The dipole moment μ_z of triplet HSeP from energy bounds alone

HSeP lies in the yz plane, with z pointing from Se to P and H on the +y side. It has Se–H = 1.48 Å, Se–P = 2.25 Å and ∠HSeP = 95°. Ĥ is the Coulomb Hamiltonian of 10 electrons (40 more are frozen) in 8 orbitals: 16a′² 17a′² 18a′² 6a″² 19a′¹ 7a″¹ of Hartree–Fock (ROHF) in cc-pVDZ, and the 2 virtual combinations closest to the STO-3G space. Its rounded integrals define a finite-basis problem, not the continuum one. Energies are in mEh, with totals counted from E(ROHF) = −2741.116 Eh. The spin-averaged Fock levels are 16a′ −714 (72% on P), 17a′ −519 (59% on Se), 18a′ −413 (56% on Se), 6a″ −383 (93% on Se), 19a′ −167 (98% on P), 7a″ −146 (93% on P), 20a′ 230 (56% on P) and 21a′ 334. Percentages are uncertified weights of orbitals on atoms and, below, of vectors in excitations i → a of the ROHF determinant (only the largest are listed).

ψ is the lowest of 768 ³A″ states (in Cs), and A is the dipole moment μ_z, Σqz over all charges q, about the centre of nuclear charge (in D). Operators are projected on these states. Enclose ⟨A⟩ in ψ from the concavity of the lowest energy of Ĥ + λA, using a sharp floor under the second level and these trial states, found anew at each λ in fixed orbitals: configuration interaction truncated by excitation rank. Bounds are rounded outwards. Widths are taken from the printed bounds; other table entries, intermediate steps and diagnostics use unrounded values.

As exceptions, the worked example's bounds on ⟨A⟩, its δ, each λ* and ratios quoted in the text come from the printed numbers. The Ritz bound U is rounded up, and Temple's L down.

Shell by shell, ROHF gives 17.122 (frozen electrons) − 2×4.151 (16a′) + 2×2.182 (17a′) − 2×1.835 (18a′) + 2×2.353 (6a″) − 7.218 (19a′) − 6.803 (7a″) ≈ 0.20. A's spectrum lies between A₋ = −35.4 and A₊ = 34.3. With ψ as a trial state, the lowest ³A″ level of Ĥ + λ(A − 0.2) obeys E₀(λ) ≤ E₀(0) + λ(⟨A⟩ − 0.2). So ⟨A⟩ is enclosed by a Ritz bound U ≥ E₀(0) and Temple's L = E − σ²/(β − E) ≤ E₀(±λ), where E and σ are a trial state's mean energy and spread. β is the second level (at λ = 0, 89% 18a′ → 19a′) rounded down, and is proved by an untimed Cholesky factorization after lifting the lowest state. λ is in mEh per D.

CISD (161 functions) has U = −33.2. At λ = 10, L = −48.00 − 52.112²/(75 + 48.00) ≈ −70.1, so ⟨A⟩ ≥ 0.2 + (−70.1 + 33.2)/10 ≈ −3.5. At λ = −10, L = −39.91 − 49.362²/(117 + 39.91) ≈ −55.5, so ⟨A⟩ ≤ 0.2 + (−33.2 + 55.5)/10 ≈ 2.5.
λ | E | σ | β | L | ⟨A⟩
−50 | −252.8 | 105 | −131 | −343.6 | ≤ 6.5
−20 | −66.5 | 62.7 | 103 | −89.7 | ≤ 3.1
−10 | −39.9 | 49.4 | 117 | −55.5 | ≤ 2.5
−5 | −34.0 | 44.1 | 116 | −47.1 | ≤ 3.0
−2 | −32.9 | 42.2 | 113 | −45.2 | ≤ 6.2
0 | −33.3 | 41.7 | 109 | −45.6 | –
2 | −34.5 | 42.0 | 105 | −47.1 | ≥ −6.8
5 | −37.8 | 44.0 | 96 | −52.4 | ≥ −3.7
10 | −48.0 | 52.1 | 75 | −70.1 | ≥ −3.5
20 | −86.8 | 82.1 | 10 | −156.5 | ≥ −6.0
50 | −388.0 | 149 | −349 | −959.3 | ≥ −18.4

Summed over excited states, the uncertified curvature −E₀″(0) is χ = 2×1.68²/170 (86% 6a″ → 7a″) + 2×2.90²/418 (40% 18a′ → 21a′) + 2×2.47²/448 (36% 18a′ → 21a′) + 2×3.39²/479 (36% 17a′ → 20a′) + … ≈ 0.224. If the uncertainty δ = U − L(0) = 12.4 and χ stayed constant, ±λ would give a width of 2δ/λ + χλ, which is least, 4.7, at λ* = √(24.8/0.224) ≈ 11. Of the actual 6.0, rounding aside, about 58% comes from the errors of L, 38% from curvature and the rest from the error of U. Upper bounds E cannot replace L: doing so at λ = ±0.02 would claim [−0.1785, −0.1742], and miss the true −0.1731.

For each trial space, trying round λ in a range set by λ*, the excitation gap and A's spread, and with the width in units of 0.372, the distance from ROHF's 0.199 to the uncertified true −0.173:
trial | dimension | ms each | δ | λ* | best λ tried | lower | upper | width
ROHF | 1 | <0.1 | 310 | 53 | 10, −20 | A₋ | 28 | 170
CIS | 25 | 0.2 | 290 | 51 | ±20 | −25 | 12 | 99
CISD | 161 | 0.7 | 12 | 11 | ±10 | −3.5 | 2.5 | 16
CISDT | 453 | 8 | 6.6 | 7.7 | ±10 | −2.2 | 1.4 | 9.7
CISDTQ | 699 | 20 | 0.13 | 1.1 | ±1 | −0.42 | 0.09 | 1.4
CISDTQ5 | 765 | 28 | 0.00024 | 0.046 | ±0.05 | −0.184 | −0.162 | 0.059

From CISD to CISDTQ5, δ shrinks 50000-fold and the width 270-fold. The ROHF value, 0.1988, is first excluded by CISDTQ, and CISDTQ5 proves that correlation in this space lowers ⟨A⟩ by 0.360 to 0.383 D. ⟨A⟩ is negative, as CISDTQ5 is the first to prove; ROHF has it wrong. Of the uncertified shift, −0.372, changes of occupation (chiefly 17a′ −0.026, 18a′ −0.029, 6a″ −0.011, 20a′ +0.037 and 21a′ +0.026) supply −0.085. The other −0.287 is off-diagonal, A_pq times the density matrix, with its largest terms from 6a″–7a″ (2×2.79×(−0.0510) ≈ −0.28), 18a′–20a′ (2×4.68×0.00586 ≈ 0.055) and 16a′–18a′ (2×4.56×(−0.00490) ≈ −0.045).

Varying Se–P, with new orbitals but λ kept near its best value above, CISDTQ5 gives:
Se–P | ROHF value | β − U | δ | λ | lower | upper
2.00 Å | −0.61 | 142 | 0.00058 | ±0.1 | −0.898 | −0.867
2.25 Å | 0.2 | 143 | 0.00024 | ±0.05 | −0.184 | −0.162
2.60 Å | 1.2 | 131 | 6.0×10⁻⁵ | ±0.02 | 0.633 | 0.646
3.00 Å | 2.11 | 106 | 1.3×10⁻⁵ | ±0.02 | 0.9799 | 0.9881
3.60 Å | 3.24 | 80 | 1.4×10⁻⁶ | ±0.02 | 0.5156 | 0.5224

So ⟨A⟩ is higher at 3.00 Å than at any other value shown, and it has opposite signs at 2.25 Å and 2.60 Å.